Testing the harmonic approximation for a Morse-like well

(a) A particle on the line has H = −d²/dx² + V with V = 2e^(−3x) − (1/4)e^(−2x) − 10e^(−x) (ħ²/2m = 1). E₀ is its lowest energy. Let C be the estimate of E₀ from the harmonic approximation at the minimum of V. Prove or refute the claim E₀ ≥ C.
(b) As in (a), with V = 2e^(−3x) − 2e^(−2x) − 10e^(−x).

Bounds are rounded outwards (lower ones down, upper ones up), and in the proof C is rounded towards E₀. Gaps and percentages come from the rounded numbers as printed.

(a) Put y = e^(−x) > 0, so that y′ = −y and V = 2y³ − y²/4 − 10y.

V has its least value −244/27 at y = 4/3, where its second derivative in x is 248/9. So C = −244/27 + √(124/9) = 2√31/3 − 244/27 > −5.326.

Take ψ = φ = y^(8/3) e^(−8y/3), so that ψ′/φ = 8y/3 − 8/3. Averaging over the normalized φ², ⟨yⁿ⁺¹⟩/⟨yⁿ⟩ = (3n + 16)/16, so ⟨y⟩ = 1, ⟨y²⟩ = 19/16 and ⟨y³⟩ = 209/128. Then
  kinetic = ⟨64y²/9 − 128y/9 + 64/9⟩ = 76/9 − 128/9 + 64/9 = 4/3
  potential = ⟨2y³ − y²/4 − 10y⟩ = 209/64 − 19/64 − 10 = −225/32
and E₀ ≤ 4/3 − 225/32 = −547/96 < −5.697. That is less than C, so the claim is false.

A valid lower bound. For real W(x), integrating ‖ψ′ + Wψ‖² by parts gives H = A†A + U, with A = d/dx + W and U = V + W′ − W². As A†A ≥ 0, E₀ ≥ inf U, and a number lies under U if the difference can be written with no negative term. With W = by + a, U = 2y³ − (b² + 1/4)y² − (2ab + b + 10)y − a², and inf U is largest near a = 2.51 and b = −2.25. For W = 5/2 − 9y/4,
  W′ = 9y/4 and W² = 81y²/16 − 45y/4 + 25/4
  U = 2y³ − 85y²/16 + 7y/2 − 25/4
  U + 19/3 = 2y³ − 85y²/16 + 7y/2 + 1/12 = (y − 4/3)²(2y + 1/48) + 5/108 ≥ 0
so E₀ ≥ −19/3 > −6.334.

So −6.334 ≤ E₀ ≤ −5.697, a gap of 19% of the zero-point energy (3.30). Numerically (uncertified) E₀ ≈ −5.7344. On the same scale the lower bound misses it by 18%, and the upper by 1.1%. C ≈ −5.3252 lies above the numerical E₀ by 12% of that scale.

(b) Put y = e^(−x) > 0, so that y′ = −y and V = 2y³ − 2y² − 10y.

V has its least value −350/27 at y = 5/3, where its second derivative in x is 400/9. So C = −350/27 + √(200/9) = 10√2/3 − 350/27 > −8.249.

Take ψ = φ = y⁴ e^(−3y), so that ψ′/φ = 3y − 4. Averaging over the normalized φ², ⟨yⁿ⁺¹⟩/⟨yⁿ⟩ = (n + 8)/6, so ⟨y⟩ = 4/3, ⟨y²⟩ = 2 and ⟨y³⟩ = 10/3. Then
  kinetic = ⟨9y² − 24y + 16⟩ = 18 − 32 + 16 = 2
  potential = ⟨2y³ − 2y² − 10y⟩ = 20/3 − 4 − 40/3 = −32/3
and E₀ ≤ 2 − 32/3 = −26/3 < −8.666. That is less than C, so the claim is false.

A valid lower bound. With W = by + a, U = 2y³ − (b² + 2)y² − (2ab + b + 10)y − a², and inf U is largest near a = 3.10 and b = −2.16. For W = 3 − 2y,
  W′ = 2y and W² = 4y² − 12y + 9
  U = 2y³ − 6y² + 4y − 9
  U + 49/5 = 2y³ − 6y² + 4y + 4/5 = (y − 8/5)²(2y + 1/5) + (1/5)(y − 6/5)² ≥ 0
so E₀ ≥ −49/5 = −9.8.

So −9.800 ≤ E₀ ≤ −8.666, a gap of 27% of the zero-point energy (4.25). Numerically (uncertified) E₀ ≈ −8.7143. On the same scale the lower bound misses it by 26%, and the upper by 1.1%. C ≈ −8.2489 lies above the numerical E₀ by 11% of that scale.